A particle in a polyiamond of 45 triangles

·· ·· ·· ▲A ▼B ·· ·· ·· ·· ·· ·· ··
·· ·· ▲C ▼D ▲E ▼F ▲G ▼H ▲I ·· ·· ··
·· ▲J ▼K ▲L ▼M ▲N ▼O ▲P ▼Q ▲R ·· ··
▲S ▼T ▲U ▼V ▲W ▼X ▲Y ▼Z ▲a ▼b ▲c ▼d
▼e ▲f ▼g ▲h ▼i ▲j ▼k ▲l ▼m ▲n ▼o ··
·· ·· ·· ·· ·· ▼p ▲q ▼r ▲s ·· ·· ··

These equilateral triangles of side 1 are joined along their common edges. Bound the lowest eigenvalue λ₁ of the continuum −∇² with hard walls. How fast do the bounds converge?

Bounds are rounded outwards (lower ones down, upper ones up), and the tabulated levels μ are rounded down. Gaps and errors come from the printed numbers.

The area is 45√3/4, so Faber–Krahn gives λ₁ ≥ 0.9324. Along the three lattice directions, chord lengths ℓ are at most (6, 6, 4) in X, Y, k and l; (5, 5, 5) in K; (6, 5, 4) in D, M, N, V, W, i and j. Each chord costs at least π²/ℓ², |∇ψ|² is 2/3 of the three squared derivatives' sum, and no triangle, listed or not, has a smaller Σ1/ℓ² than the first, so λ₁ ≥ (2π²/3)(1/36 + 1/36 + 1/16) ≥ 0.7767.

Crouzeix–Raviart functions are linear on each triangle and match only at edge midpoints. Their lowest level μ obeys μu = 16u − 4s, where s sums u over the other edges of an edge's two triangles. By Collatz–Wielandt, the largest s/u for any positive u on the 57 inner edges bounds μ from below:

edge | u | s | s/u ≤
AB | 4 | 14 | 3.500
AD | 14 | 4 + 18 + 30 = 52 | 3.715
CD | 18 | 14 + 23 + 30 = 67 | 3.723
CK | 23 | 18 + 23 + 44 = 85 | 3.696
DE | 30 | 14 + 18 + 29 + 50 = 111 | 3.700
EF | 29 | 30 + 50 + 27 = 107 | 3.690
EM | 50 | 30 + 29 + 59 + 68 = 186 | 3.720
FG | 27 | 29 + 24 + 48 = 101 | 3.741
GH | 24 | 27 + 48 + 13 = 88 | 3.667
GO | 48 | 27 + 24 + 68 + 61 = 180 | 3.750
HI | 13 | 24 + 23 = 47 | 3.616
IQ | 23 | 13 + 47 + 26 = 86 | 3.740
JK | 23 | 23 + 19 + 44 = 86 | 3.740
JT | 19 | 23 + 16 + 32 = 71 | 3.737
KL | 44 | 23 + 23 + 59 + 59 = 164 | 3.728
LM | 59 | 50 + 44 + 59 + 68 = 221 | 3.746
LV | 59 | 44 + 59 + 51 + 66 = 220 | 3.729
MN | 68 | 50 + 59 + 68 + 78 = 255 | 3.750
NO | 68 | 48 + 68 + 78 + 61 = 255 | 3.750
NX | 78 | 68 + 68 + 76 + 80 = 292 | 3.744
OP | 61 | 48 + 68 + 47 + 65 = 228 | 3.738
PQ | 47 | 23 + 61 + 65 + 26 = 175 | 3.724
PZ | 65 | 61 + 47 + 74 + 61 = 243 | 3.739
QR | 26 | 23 + 47 + 25 = 95 | 3.654
Rb | 25 | 26 + 42 + 24 = 92 | 3.680
ST | 16 | 19 + 7 + 32 = 58 | 3.625
Se | 7 | 16 + 7 = 23 | 3.286
TU | 32 | 19 + 16 + 51 + 33 = 119 | 3.719
UV | 51 | 59 + 32 + 33 + 66 = 190 | 3.726
Ug | 33 | 32 + 51 + 17 + 23 = 123 | 3.728
VW | 66 | 59 + 51 + 76 + 61 = 247 | 3.743
WX | 76 | 78 + 66 + 61 + 80 = 285 | 3.750
Wi | 61 | 66 + 76 + 36 + 50 = 228 | 3.738
XY | 80 | 78 + 76 + 74 + 71 = 299 | 3.738
YZ | 74 | 65 + 80 + 71 + 61 = 277 | 3.744
Yk | 71 | 80 + 74 + 56 + 55 = 265 | 3.733
Za | 61 | 65 + 74 + 42 + 47 = 228 | 3.738
ab | 42 | 25 + 61 + 47 + 24 = 157 | 3.739
am | 47 | 61 + 42 + 44 + 28 = 175 | 3.724
bc | 24 | 25 + 42 + 10 + 12 = 89 | 3.709
cd | 10 | 24 + 12 = 36 | 3.600
co | 12 | 24 + 10 + 11 = 45 | 3.750
ef | 7 | 7 + 17 = 24 | 3.429
fg | 17 | 33 + 7 + 23 = 63 | 3.706
gh | 23 | 33 + 17 + 36 = 86 | 3.740
hi | 36 | 61 + 23 + 50 = 134 | 3.723
ij | 50 | 61 + 36 + 56 + 32 = 185 | 3.700
jk | 56 | 71 + 50 + 32 + 55 = 208 | 3.715
jp | 32 | 50 + 56 + 14 = 120 | 3.750
kl | 55 | 71 + 56 + 44 + 35 = 206 | 3.746
lm | 44 | 47 + 55 + 35 + 28 = 165 | 3.750
lr | 35 | 55 + 44 + 17 + 14 = 130 | 3.715
mn | 28 | 47 + 44 + 11 = 102 | 3.643
no | 11 | 12 + 28 = 40 | 3.637
pq | 14 | 32 + 17 = 49 | 3.500
qr | 17 | 35 + 14 + 14 = 63 | 3.706
rs | 14 | 35 + 17 = 52 | 3.715

So μ ≥ 16 − 4×15/4 = 1, from GO, MN, NO, WX, co, jp and lm. Liu's bound 1/λ₁ ≤ 1/μ + (0.1893h)² allows for what such functions miss on triangles of side h. With h = 1 it gives λ₁ ≥ 0.9654. From above, take a continuous piecewise linear ψ with these values on the lattice with h = 1/2, where dots lie on the wall:

                 ·   ·   ·
               ·   0   ·
             ·   2   ·   ·   ·   ·   ·
           ·   4   6   7   7   6   4   ·
         ·   5   9  12  13  12   9   5   ·
       ·   5  11  14  17  17  15  11   6   ·
     ·   5  10  14  18  19  18  15  11   5   ·   ·   ·
   ·   3   8  12  16  18  19  17  14   9   4   1   ·
 ·   2   5   8  11  14  16  16  14  10   6   2   ·
   ·   2   4   5   7  10  12  11   8   5   2   ·
     ·   ·   ·   ·   ·   6   7   6   ·   ·   ·
                       ·   3   3   2   ·
                         ·   ·   ·   ·   ·

With Σψ² = 7572 and Σψψ′ = 21067 over neighbouring pairs, λ₁ ≤ 32(22716 − 21067)/(22716 + 21067) ≤ 1.206. On finer meshes, the same two methods give:

h | edges | μ | lower | upper | gap/upper | time
1/2 | 249 | 1.118283 | 1.10719 | 1.19335 | 7.2% | 20 ms
1/4 | 1038 | 1.13689 | 1.13400 | 1.16333 | 2.5% | 20 ms
1/8 | 4236 | 1.14389 | 1.14315 | 1.15364 | 0.91% | 80 ms
1/16 | 17112 | 1.146566 | 1.146382 | 1.150307 | 0.34% | 0.9 s (also bounding λ₂ to λ₅)

Given λ₂ ≥ 2.42 from the last mesh, Lehmann–Goerisch with 2781 quartic functions narrows this to 1.148320 ≤ λ₁ ≤ 1.148336.

Against λ₁ ≈ 1.148328, halving h divides the lower bound's error by 2.87, 2.77 and 2.66 in turn, and the upper bound's by 3.00, 2.82 and 2.68. The widest corners are 300°, where ψ grows as r^(3/5), so the factor should tend to 2^(6/5) = 2.30 rather than 4.